Local energies for a lattice exciton on a graph of five sites and eight bonds

The bonds ⟨ij⟩ are 1–2, 1–3, 2–3, 2–4, 2–5, 3–4, 3–5, 4–5. An electron hops with amplitude −t and a hole with −t′. They have energy U on the same site and V on bonded sites. Enclose the lowest eigenvalue E₀ for
  (a) t = 3 on 2–3, 2 on 1–2, 1–3, 4–5 and 1 elsewhere; t′ = 2 on 2–3, 4–5 and 1 elsewhere; U = −4; V = −1
  (b) t = 1 on 2–3, 4–5 and 2 elsewhere; t′ = 4 on 1–2, 1–3, 4–5 and 2 elsewhere; U = −4; V = 0

Bounds are rounded outwards (lower ones down, upper ones up). Percentages come from the rounded numbers as printed.

(a) Let ψ depend on the particles' sites, in the order named. No off-diagonal element is positive, so by Perron–Frobenius some ground state is nonnegative and has every symmetry. Up to the site permutations (2 3) and (4 5), the amplitudes (with their weights) are ψ₁ on [1,1] (1), ψ₂ on [1,2] (2), ψ₃ on [1,4] (2), ψ₄ on [2,1] (2), ψ₅ on [2,2] (2), ψ₆ on [2,3] (2), ψ₇ on [2,4] (4), ψ₈ on [4,1] (2), ψ₉ on [4,2] (4), ψ₁₀ on [4,4] (2), ψ₁₁ on [4,5] (2). The weight w counts the configurations that share an amplitude. H is symmetric for the squared norm Σ wψ², and ⟨H⟩ = Σ wψ(Hψ)/Σ wψ². On the amplitudes, H acts as
  (Hψ)₁ = −4ψ₁ − 2ψ₂ − 4ψ₄
  (Hψ)₂ = −ψ₁ − 3ψ₂ − 2ψ₃ − 2ψ₅ − 2ψ₆
  (Hψ)₃ = −2ψ₂ − 2ψ₃ − 4ψ₇
  (Hψ)₄ = −2ψ₁ − 4ψ₄ − ψ₅ − ψ₆ − 2ψ₈
  (Hψ)₅ = −2ψ₂ − ψ₄ − 4ψ₅ − 5ψ₆ − 2ψ₇ − 2ψ₉
  (Hψ)₆ = −2ψ₂ − ψ₄ − 5ψ₅ − ψ₆ − 2ψ₇ − 2ψ₉
  (Hψ)₇ = −2ψ₃ − ψ₅ − ψ₆ − 6ψ₇ − ψ₁₀ − ψ₁₁
  (Hψ)₈ = −2ψ₄ − 2ψ₈ − 2ψ₉
  (Hψ)₉ = −ψ₅ − ψ₆ − ψ₈ − 5ψ₉ − ψ₁₀ − ψ₁₁
  (Hψ)₁₀ = −2ψ₇ − 2ψ₉ − 4ψ₁₀ − 4ψ₁₁
  (Hψ)₁₁ = −2ψ₇ − 2ψ₉ − 4ψ₁₀ − ψ₁₁
The row sums are −10, −10, −8, −10, −16, −13, −12, −6, −10, −12, −9, so E₀ ≥ −16 (Gershgorin).

For any positive ψ, the lowest level is a weighted average of the entry-by-entry ratios Hψ/ψ, as the overlap of ψ with that nonnegative ground state shows. So the least ratio is a lower bound (Barta), while ⟨H⟩ is an upper bound. ψ = (2, 3, 2, 2, 5, 4, 3, 1, 3, 3, 3) gives Hψ = (−22, −33, −22, −23, −60, −49, −37, −12, −31, −36, −27), with ratios of about −11, −11, −11, −11.5, −12, −12.25, −12.33, −12, −10.33, −12, −9. The least gives E₀ ≥ −37/3 ≥ −12.3334, and ⟨H⟩ = (−44 − 198 − 88 − 92 − 600 − 392 − 444 − 24 − 372 − 216 − 162)/(4 + 18 + 8 + 8 + 50 + 32 + 36 + 2 + 36 + 18 + 18) = −1316/115 ≤ −11.4434.

ψ = (6, 9, 6, 7, 16, 13, 10, 3, 7, 8, 7) gives Hψ = (−70, −103, −70, −75, −188, −152, −116, −34, −82, −94, −73), with ratios of about −11.67, −11.44, −11.67, −10.71, −11.75, −11.69, −11.6, −11.33, −11.71, −11.75, −10.43. The least gives E₀ ≥ −47/4 = −11.75, and ⟨H⟩ = (−420 − 1854 − 840 − 1050 − 6016 − 3952 − 4640 − 204 − 2296 − 1504 − 1022)/(36 + 162 + 72 + 98 + 512 + 338 + 400 + 18 + 196 + 128 + 98) ≤ −11.5636.

Hence −11.75 ≤ E₀ ≤ −11.5636, a gap of 2.5% of the trial energy's depth below the best unsymmetrized configuration (at −4). Numerically (uncertified) E₀ ≈ −11.5768, so the lower bound has 93% of the slack.

(b) Now
  (Hψ)₁ = −4ψ₁ − 8ψ₂ − 4ψ₄
  (Hψ)₂ = −4ψ₁ − 2ψ₂ − 4ψ₃ − 2ψ₅ − 2ψ₆
  (Hψ)₃ = −4ψ₂ − 4ψ₃ − 4ψ₇
  (Hψ)₄ = −2ψ₁ − ψ₄ − 4ψ₅ − 4ψ₆ − 4ψ₈
  (Hψ)₅ = −2ψ₂ − 4ψ₄ − 4ψ₅ − 3ψ₆ − 4ψ₇ − 4ψ₉
  (Hψ)₆ = −2ψ₂ − 4ψ₄ − 3ψ₅ − 4ψ₇ − 4ψ₉
  (Hψ)₇ = −2ψ₃ − 2ψ₅ − 2ψ₆ − 5ψ₇ − 2ψ₁₀ − 2ψ₁₁
  (Hψ)₈ = −4ψ₄ − ψ₈ − 8ψ₉
  (Hψ)₉ = −2ψ₅ − 2ψ₆ − 4ψ₈ − 3ψ₉ − 2ψ₁₀ − 2ψ₁₁
  (Hψ)₁₀ = −4ψ₇ − 4ψ₉ − 4ψ₁₀ − 5ψ₁₁
  (Hψ)₁₁ = −4ψ₇ − 4ψ₉ − 5ψ₁₀
The row sums are −16, −14, −12, −15, −21, −17, −15, −13, −15, −17, −13, so E₀ ≥ −21.

ψ = (4, 3, 2, 4, 5, 4, 3, 3, 3, 3, 3) gives Hψ = (−56, −48, −32, −60, −78, −61, −49, −43, −51, −51, −39), with ratios of about −14, −16, −16, −15, −15.6, −15.25, −16.33, −14.33, −17, −17, −13. The least gives E₀ ≥ −17, and ⟨H⟩ = (−224 − 288 − 128 − 480 − 780 − 488 − 588 − 258 − 612 − 306 − 234)/(16 + 18 + 8 + 32 + 50 + 32 + 36 + 18 + 36 + 18 + 18) = −731/47 ≤ −15.5531.

ψ = (14, 12, 9, 15, 20, 16, 13, 11, 13, 14, 11) gives Hψ = (−212, −188, −136, −231, −316, −248, −205, −175, −205, −215, −174), with ratios of about −15.14, −15.67, −15.11, −15.4, −15.8, −15.5, −15.77, −15.91, −15.77, −15.36, −15.82. The least gives E₀ ≥ −175/11 ≥ −15.9091, and ⟨H⟩ = (−2968 − 4512 − 2448 − 6930 − 12640 − 7936 − 10660 − 3850 − 10660 − 6020 − 3828)/(196 + 288 + 162 + 450 + 800 + 512 + 676 + 242 + 676 + 392 + 242) ≤ −15.6281.

Hence −15.9091 ≤ E₀ ≤ −15.6281, a gap of 2.4% of the trial energy's depth below the best unsymmetrized configuration (at −4). Numerically E₀ ≈ −15.6326, so the lower bound has 98% of the slack.